Barta's bound for the Heisenberg model on an 18-site fragment of the honeycomb lattice

For 18 spins 1/2, H = Σ Sᵢ·Sⱼ over 19 bonds: 1–2, 2–5, 3–4, 3–6, 5–6, 5–7, 6–8, 7–9, 8–10, 9–10, 9–11, 10–12, 11–13, 12–14, 13–14, 13–16, 14–17, 15–16, 17–18. Bound the lowest energy E with total Sᶻ = 0, and the step from E to the lowest energy with Sᶻ = 1.

Bounds are rounded outwards (lower ones down, upper ones up) unless marked “about”. Errors and the step's range come from the printed bounds.

Rotating the sublattice {1,3,5,8,9,12,13,15,17} by π about z (Marshall) makes every exchange element −1/2, so E ≥ min Hψ/ψ for any ψ > 0 on the 48,620 configurations with 9 spins down. By Lieb–Mattis the ground state has spin (9 − 9)/2 = 0, so E is its energy. If a counts antiparallel bonds, ψ = 1 has Hψ/ψ = 4.75 − a. As a is at most 19 and averages 19×2×9×9/(18×17) = 171/17, −14.25 ≤ E ≤ −5.308.

Take ψ = tᵃ with t = 1.36. Exchanging an antiparallel bond's spins adds −½t^(the change in a) to the diagonal energy. The worst configuration at each a:
a | configurations | down spins of the worst | Hψ/ψ
19 | 2 | {1,3,5,8,9,12,13,15,17} | −4.75 − ½(4t⁻¹ + 12t⁻³ + 3t⁻⁴) ≥ −9.045
18 | 8 | {2,3,5,8,9,12,13,15,17} | −4.25 − ½(t + 4t⁻¹ + t⁻² + 10t⁻³ + 2t⁻⁴) ≥ −8.951
17 | 36 | {1,4,5,6,9,12,13,15,17} | −3.75 − ½(t + 8t⁻¹ + t⁻² + 6t⁻³ + t⁻⁴) ≥ −8.981
16 | 176 | {1,4,5,6,9,10,13,15,17} | −3.25 − ½(t + 12t⁻¹ + t⁻² + 2t⁻³) ≥ −9.010
15 | 628 | {1,4,5,7,8,11,12,16,17} | −2.75 − ½(2t + 1 + 12t⁻¹) ≥ −9.022
14 | 1672 | {1,4,5,6,9,11,12,15,17} | −2.25 − ½(t³ + 2t + 1 + 10t⁻¹) ≥ −9.045
13 | 3544 | {1,3,5,6,9,11,12,15,17} | −1.75 − ½(2t³ + 2t + 1 + 8t⁻¹) ≥ −9.067
12 | 6088 | {1,3,6,8,9,11,12,15,17} | −1.25 − ½(t⁴ + t³ + 4t + 4t⁻¹ + t⁻² + t⁻³) ≥ −8.878
11 | 8280 | {1,3,6,7,9,11,14,15,17} | −0.75 − ½(t⁴ + 8t + 2) ≥ −8.901
10 | 8792 | {1,4,7,8,9,10,14,15,17} | −0.25 − ½(3t³ + t² + 5t + t⁻¹) ≥ −8.716
9 | 7820 | {2,3,5,6,11…15} | 0.25 − ½(5t³ + 3t + t⁻¹) ≥ −8.447
8 | 6048 | {2,3,5,6,7,12,13,14,16} | 0.75 − ½(5t³ + 3t) ≥ −7.579
7 | 3428 | {1,2,3,5,6,11,12,13,14} | 1.25 − ½(6t³ + t) ≥ −6.977
6 | 1384 | {1,2,4,9…14} | 1.75 − ½(5t³ + t) ≥ −5.219
5 | 608 | {1,2,5,6,8,10,12,15,16} | 2.25 − ½(t⁴ + 4t³) ≥ −4.492
4 | 72 | {2,5…12} | 2.75 − ½(3t³ + t) ≥ −1.704
3 | 34 | {1,2,5,7,9,11,13,15,16} | 3.25 − ½(3t⁴) ≥ −1.882
So E ≥ −9.067. Raising t worsens the row a = 13, and lowering it a = 19. Numerically, those values of a hold 12% and 4.3% of the true state's weight.

For comparison, H is the sum of the stars of 1, 2 and 3 bonds around {1,3,5,8,9,12,13,15,17}, with the minima −(1 + 2)/4, −(2 + 2)/4 and −(3 + 2)/4, so E ≥ −2×0.75 − 4×1 − 3×1.25 = −9.25.

The eigenvector certifies −8.21951 ≤ E ≤ −8.21950. Barta's and Rayleigh's bounds, each optimized, with parameters counted after symmetry and errors relative to that upper end:
  tᵃ (1 parameter, 0.1 s): −9.059 (10%) and −7.576 (7.8%)
  a factor per bond (6 parameters, 0.2 s): −8.851 (7.7%) and −7.994 (2.7%)
  + pairs at distance 2 (13 parameters, 0.3 s): −8.746 (6.4%) and −8.077 (1.7%)
  + all pairs (40 parameters, 1 s): −8.441 (2.7%) and −8.203 (0.20%)
Rayleigh's best t is about 1.642, and at its unrounded value Barta's bound is about −13.6.

With 8 spins down, such functions give [−8.188, −7.818]. So by them alone the singlet–triplet gap lies between −8.188 + 8.203 = 0.015 and −7.818 + 8.441 = 0.623. That sector's eigenvector certifies [−7.85004, −7.85003], and the two eigenvectors narrow the difference to [0.36946, 0.36948].